Bounds on the lowest ²Σ⁺ and ⁴Σ⁺ levels of BeLiH⁵⁺ (line, R = 1.5 bohr)

Three electrons move in the continuum around fixed nuclei: Li, Be and H lie on a line in that order, with spacing R, where R = 1.5. In atomic units Ĥ = h₁ + h₂ + h₃ + 1/r₁₂ + 1/r₁₃ + 1/r₂₃, with h = −∇²/2 − 3/r_Li − 4/r_Be − 1/r_H. Energies omit the nuclear repulsion, 4/1.5 + 12/1.5 + 3/3 ≈ 11.667. The point group is C∞v, of whose rotations about the z axis only multiples of 45° are used to sort the states. In each of the sectors ²Σ⁺ (totally symmetric) and ⁴Σ⁺, the levels are E₀ ≤ E₁ ≤ …, with each multiplet counted once. Enclose E₀.

Bounds are rounded outwards (lower ones and ρ down, upper ones up). Percentage gaps come from the printed numbers.

The simplest bound unites the centres. With the hydrogen-like g_A = −∇²/2 − 8/r_A, h = (3/8)g_Li + (1/2)g_Be + (1/8)g_H, so dropping the repulsion and filling each g's shells gives at least −72 for doublets (1s² 2s) and −48 for quartets (1s 2s 2p). The states of h below −1.44 are counted by the eigenvalues above 1 of its Birman–Schwinger kernel. Expanding that in 1950 Sturmians, with a bound on the rest, shows that eigenvalue number 32 is at most 0.987, so there are only 31: 11×σ + 6×π + 3×δ + φ. Gaussian orbitals |i⟩ approximate those, and 5×σ + 2×π more allow for correlation. Bounds on their residuals prove h ≥ Σ eᵢ|i⟩⟨i| − 1.44(1 − P), where P projects on all 40. These are the main ones used below, with their radius about the centre of charge, their mean inverse distance from each kind of centre (which shows where they sit) and their e:

orbital | √⟨r²⟩ | ⟨1/r_Li⟩ | ⟨1/r_Be⟩ | ⟨1/r_H⟩ | e
1σ | 0.564 | 0.68 | 3.98 | 0.66 | −10.691
2σ | 1.18 | 2.96 | 0.76 | 0.35 | −7.545
3σ | 1.39 | 0.76 | 1.09 | 1.00 | −4.434
1π | 1.20 | 0.71 | 1.07 | 0.52 | −4.427
4σ | 1.4 | 0.85 | 1.19 | 0.61 | −4.130
5σ | 2.1 | 0.81 | 0.56 | 0.51 | −3.155
6σ | 2.2 | 0.62 | 0.65 | 0.88 | −2.655
1δ | 1.9 | 0.53 | 0.62 | 0.42 | −2.654
1φ | 2.8 | 0.38 | 0.41 | 0.33 | −1.727

Without repulsion a configuration has its bare energy, the sum of its e. Bazley's projection restores part of the repulsion: by Cauchy–Schwarz, 1/r₁₂ is at least the operator that is (Q r₁₂ Q)⁻¹ on a set Q of orbital pairs and 0 elsewhere. One use of it is to split Ĥ into pairs, as half the sum of hᵢ + hⱼ + 2/rᵢⱼ. Each term is then above −16.852 (³Σ⁺) as a triplet and −17.436 (¹Σ⁺) as a singlet. That gives (3/4)(−16.852 − 17.436) ≥ −25.716 for doublets, which have on average 3/2 pairs of each kind, and (3/2)(−16.852) ≥ −25.278 for quartets, whose three pairs are all triplets. With the three projected repulsions kept together, a state with an electron outside P is only known to lie above the other two electrons' bound plus that electron's −1.44. That is a ceiling on the bounds, at −19.271 − 1.44 = −20.711 for doublets and −17.536 − 1.44 = −18.976 for quartets. With all pairs in Q, the sectors with the lowest bounds are:

sector | lowest configuration | bare | configurations | E₀ ≥
²Σ⁺ | (1σ)² 2σ | −10.691 − 10.691 − 7.545 = −28.927 | 2787 | −25.394
²Π | (1σ)² 1π | −10.691 − 10.691 − 4.427 = −25.809 | 3674 | −22.020
²Δ | (1σ)² 1δ | −10.691 − 10.691 − 2.654 = −24.036 | 2585 | −20.859
²Φ | (1σ)² 1φ | −10.691 − 10.691 − 1.727 = −23.109 | 1651 | ceiling
⁴Σ⁺ | 1σ 2σ 3σ | −10.691 − 7.545 − 4.434 = −22.670 | 1164 | −20.629
⁴Π | 1σ 2σ 1π | −10.691 − 7.545 − 4.427 = −22.663 | 1730 | −20.423
⁴Δ | 1σ 2σ 1δ | −10.691 − 7.545 − 2.654 = −20.890 | 1189 | −19.165
⁴Φ | 1σ 2σ 1φ | −10.691 − 7.545 − 1.727 = −19.963 | 757 | ceiling
⁴Σ⁻ | 1σ (1π)² | −10.691 − 4.427 − 4.427 = −19.545 | 796 | ceiling

The next bare energies in ²Σ⁺ are (1σ)² 3σ at −25.816, 1σ (2σ)² at −25.781 and (1σ)² 4σ at −25.512. The next bare energies in ⁴Σ⁺ are 1σ 2σ 4σ at −22.366, 1σ 2σ 5σ at −21.391 and 1σ 2σ 6σ at −20.891. With Q limited to pairs of the lowest orbitals (33 s in all), the ceiling and the first two levels' bounds are:

orbitals | ²Σ⁺ ceiling | E₀ ≥ | E₁ ≥ | ⁴Σ⁺ ceiling | E₀ ≥ | E₁ ≥
2 | −20.998 | −25.768 | −23.993 | −19.019 | −22.014 | −21.710
3 | −20.993 | −25.744 | −23.684 | −19.007 | −21.698 | −20.723
5 | −20.987 | −25.738 | −23.678 | −19.007 | −21.698 | −20.723
8 | −20.928 | −25.664 | −22.993 | −19.002 | −20.730 | −20.718
12 | −20.923 | −25.642 | −22.945 | −18.992 | −20.704 | −20.268
18 | −20.903 | −25.621 | −22.933 | −18.992 | −20.685 | −20.239
31 | −20.897 | −25.609 | −22.916 | −18.989 | −20.675 | −20.229
35 | −20.833 | −25.539 | −22.872 | −18.987 | −20.664 | −20.193
40 | −20.711 | −25.394 | −22.763 | −18.976 | −20.629 | −20.144

For a normalized ψ of K symmetrized correlated Gaussians, λ = ⟨Ĥ⟩ is an upper bound and r = (Ĥ − λ)ψ is the residual. If λ < ρ ≤ E₁, then (Ĥ − E₀)(Ĥ − ρ) ≥ 0, which gives Temple's E₀ ≥ λ − ‖r‖²/(ρ − λ). Even with half its kinetic energy, h is certified to stay above −21. So with T the electrons' kinetic energy and any s > 0, Ĥ + c ≥ (T + s)/2 for c = 63 + s/2. Dividing the product by Ĥ + c discounts the residual's short wavelengths, and gives the weighted bound E₀ ≥ λ − μ(ρ + c)/(ρ − λ) for a certified μ ≥ 2⟨r|(T + s)⁻¹|r⟩. Both norms are rounded up far enough to cover the rounding of λ.

²Σ⁺ has ρ = −22.763, s = 20 and c = 73:

K | λ | ‖r‖² | μ | Temple's bound | weighted bound | seconds
4 | −24.735 | 116 | 0.569 | −83.6 | −39.231 | 0.2
8 | −25.026 | 81.2 | 0.191 | −61.0 | −29.267 | 0.4
16 | −25.118 | 52.6 | 0.0550 | −47.5 | −26.292 | 1.0
32 | −25.141 | 25.9 | 0.0173 | −36.1 | −25.507 | 2.7
64 | −25.1496 | 14.0 | 0.00366 | −31.02 | −25.2267 | 9.8
128 | −25.1511 | 7.33 | 0.000730 | −28.23 | −25.1665 | 38
256 | −25.15140 | 3.45 | 0.000150 | −26.60 | −25.15456 | 140

In the last row ρ − λ = 2.38840, so the weighted bound subtracts 0.000150·50.237/2.38840 ≤ 0.00316.

⁴Σ⁺ has ρ = −20.144, s = 20 and c = 73:

K | λ | ‖r‖² | μ | Temple's bound | weighted bound | seconds
4 | −20.224 | 78.6 | 0.407 | −1002.8 | −289.129 | 0.2
8 | −20.416 | 54.0 | 0.143 | −219.0 | −48.205 | 0.5
16 | −20.528 | 40.1 | 0.0817 | −125.0 | −31.774 | 1.2
32 | −20.573 | 26.8 | 0.0290 | −83.1 | −24.147 | 2.9
64 | −20.587 | 14.6 | 0.00829 | −53.6 | −21.577 | 10
128 | −20.591 | 7.64 | 0.00198 | −37.7 | −20.826 | 36
256 | −20.5921 | 3.94 | 0.000385 | −29.39 | −20.6376 | 150

In the last row ρ − λ = 0.4481, so the weighted bound subtracts 0.000385·52.856/0.4481 ≤ 0.0455.

Here are the lower bounds together. In brackets is each one's gap to the best upper bound, relative to the ionization energy (the ion's ground energy, from a separate trial function, less this level's upper bound: −19.051 + 25.151 = 6.100 for ²Σ⁺) and the mean electron repulsion (1.900 for ⁴Σ⁺).

method | ²Σ⁺ | ⁴Σ⁺
united centres | −72 (768%) | −48 (1443%)
bare | −28.927 (62%) | −22.670 (109%)
pairs | −25.716 (9.3%) | −25.278 (247%)
Bazley, 40 orbitals | −25.394 (4.0%) | −20.629 (1.9%)
Temple | −26.60 (24%) | −29.39 (463%)
weighted | −25.15456 (0.052%) | −20.6376 (2.4%)
E₀ ∈ | [−25.15456, −25.15140] | [−20.629, −20.5921]

⁴Σ⁺ − ²Σ⁺ is in [4.52240, 4.56246], and the first row whose bound on ⁴Σ⁺ proves that order is "bare". Adding at least 11.666 for the centres puts ²Σ⁺ above −13.489, at least 4.608 above separated ground-state Be²⁺ + Li²⁺ + H⁺ (at most −(4 − 5/16)² − 9/2 ≤ −18.097, by a screened 1s² trial function). Adding at least 11.666 for the centres puts ⁴Σ⁺ above −8.963, at least 4.037 above separated ground-state Be³⁺ + Li²⁺ + H (−8 − 9/2 − 1/2 = −13). The lowest doublet is ²Σ⁺, as the same methods give ²Π ≥ −22.020, ²Δ ≥ −20.859 and at least −20.711 in every other sector. The lowest quartet is ⁴Σ⁺, as the same methods give ⁴Π ≥ −20.423, ⁴Δ ≥ −19.165 and at least −18.976 in every other sector. The last trial functions have these means, which are not bounds (Σ runs over the electrons or their pairs, and equivalent centres are averaged):

state | kinetic energy | r₁₂ | Σ1/rᵢⱼ | Σ1/r_Li | Σ1/r_Be | Σ1/r_H
²Σ⁺ | 18.305 | 1.26 | 3.563 | 4.371 | 8.060 | 1.666
⁴Σ⁺ | 14.487 | 1.90 | 1.900 | 4.095 | 5.605 | 2.274